Moment bounds for a triangle of two-orbital ions with six electrons

The cluster has six orbitals and six electrons, with model parameters in eV:
- ions A, B and C: orbitals a and b at ε = 0, with b raised by 0.5; U = 3, J = 0.7
Each atom has Σ εᵢnᵢ + U Σ nᵢ↑nᵢ↓, plus Kanamori's (U − 5J/2)nᵢnⱼ − 2J Sᵢ·Sⱼ + J(c†ᵢ↑c†ᵢ↓cⱼ↓cⱼ↑ + h.c.) for each pair of its orbitals. The hopping −t Σσ (c†ᵢσ cⱼσ + h.c.) has t = 0.2 for A(a)–B(a), B(a)–C(a) and A(a)–C(a); t = 0.05 for A(b)–B(b), B(b)–C(b) and A(b)–C(b).

E(S) is this finite model's lowest energy with total spin S, measured from 4.2 eV, the rounded minimum without hopping. Do high-degree operators on single atoms or bilinears between atoms give the better lower bound?

Bounds are rounded outwards (lower ones down, upper ones up, after a tiny safety margin that can shift even round values). Gaps and percentages come from the printed numbers, and those marked ≤ are rounded up.

Writing n(s) for n electrons with spin s, the interacting atoms have these lowest energies at and near their fillings:
- A, B and C: 1(1/2) at 0; 2(0) at 2.640; 2(1) at 1.4; 3(1/2) at 6

Without hopping, a lowest state has 2(1) on A, 2(1) on B and 2(1) on C, at 1.4 + 1.4 + 1.4. With it, numerical eigenvectors give E(0) ≤ −0.06821, E(1) ≤ −0.05736, E(2) ≤ −0.03507 and E(3) ≤ 0.0001. For certified lower bounds we minimize ⟨H⟩ over symmetric moments that make ⟨X†Y⟩ positive semidefinite for X and Y in one list for the whole cluster, in a state annihilated by Σnᵢ − 6, by the total Sᶻ − S and S⁺, and by operators that lead to an impossible sector. The list always has 1, c, c† and the bilinears within each atom.

One route adds the bilinears between atoms, which gives the D, Q and G conditions. The other makes each interacting atom's density matrix positive, and adds the spin-½ parts of its cubic operators c†cc and quintic ones c†c†ccc, with adjoints, in which just one orbital, a hopping one, appears an odd number of times. For example, with A's orbitals numbered in order, the commutator of c₁↑ with that atom's energy is 3n₁↓c₁↑ + 0.9n₂↑c₁↑ + 1.6n₂↓c₁↑ − 0.7S⁻₂c₁↓ + 0.7c†₁↓c₂↓c₂↑. Spin dressing adds Sᶻc↑ + S⁻c↓, with an ion's spin and another atom's hopping electron.

constraints | moments for each S | seconds | E(0) ≥ | E(1) ≥ | E(2) ≥ | gap/|E(0)|
atomic density matrices | 27, 51, 51 | 0.2 | −0.751 | −0.751 | −0.411 | 1001%
those + cubic | 55, 107, 107 | 0.5 | −0.1073 | −0.0922 | −0.0491 | 57%
those + cubic + quintic | 115, 227, 227 | 0.8 | −0.1023 | −0.0908 | −0.0488 | 50%
DQG | 50, 108, 108 | 0.4 | −0.0800 | −0.0656 | −0.03508 | 17%
DQG + atomic density matrices | 53, 113, 113 | 0.4 | −0.0800 | −0.0656 | −0.03508 | 17%
both routes | 133, 273, 273 | 1.3 | −0.0785 | −0.0652 | −0.03508 | 15%
both + spin dressing | 165, 343, 343 | 1.1 | −0.06870 | −0.05813 | −0.03508 | 0.72%

For the singlet, which hopping takes down to −0.0682 eV, the atomic route leaves 2.9 times the gap that DQG does. The trial states put the triplet 10.85 meV above the singlet, and the table proves at least 10.08 meV. These are some uncertified optimal moments for S = 0, each rounded on its own, where a hop is Σσ (c†c + h.c.).

mean of | first row | with cubic | DQG | last row | trial state, symmetrized
electrons in A(a) | 1.000 | 1.000 | 1.001 | 1.000 | 1.000
electrons in A(b) | 1.000 | 1.000 | 0.999 | 1.000 | 1.000
spin squared on A | 2.000 | 1.974 | 1.979 | 1.985 | 1.985
hop A(a)–B(a) | 1.000 | 0.321 | 0.235 | 0.213 | 0.212
hop A(b)–B(b) | 1.000 | 0.123 | 0.109 | 0.059 | 0.054
spin product of A and B | −1.000 | −0.987 | −0.990 | −0.992 | −0.992

Scaling every hopping changes the comparison as follows, leaving out rows with a trial energy above −0.005 eV.

S | factor | E(S) ≤ | with cubic | gap | DQG | gap
0 | 0.5 | −0.0171 | −0.0272 | 59% | −0.0203 | 19%
0 | 2 | −0.2651 | −0.410 | 55% | −0.3072 | 16%
0 | 4 | −0.9645 | −1.404 | 46% | −1.077 | 12%
1 | 0.5 | −0.0143 | −0.0231 | 62% | −0.0165 | 15%
1 | 2 | −0.2280 | −0.361 | 58% | −0.2578 | 13%
1 | 4 | −0.8779 | −1.276 | 45% | −0.9583 | 9.2%
2 | 0.5 | −0.008653 | −0.0119 | 38% | −0.008655 | ≤0.03%
2 | 2 | −0.14716 | −0.2091 | 42% | −0.14717 | ≤0.01%
2 | 4 | −0.65698 | −0.850 | 29% | −0.65699 | ≤0.01%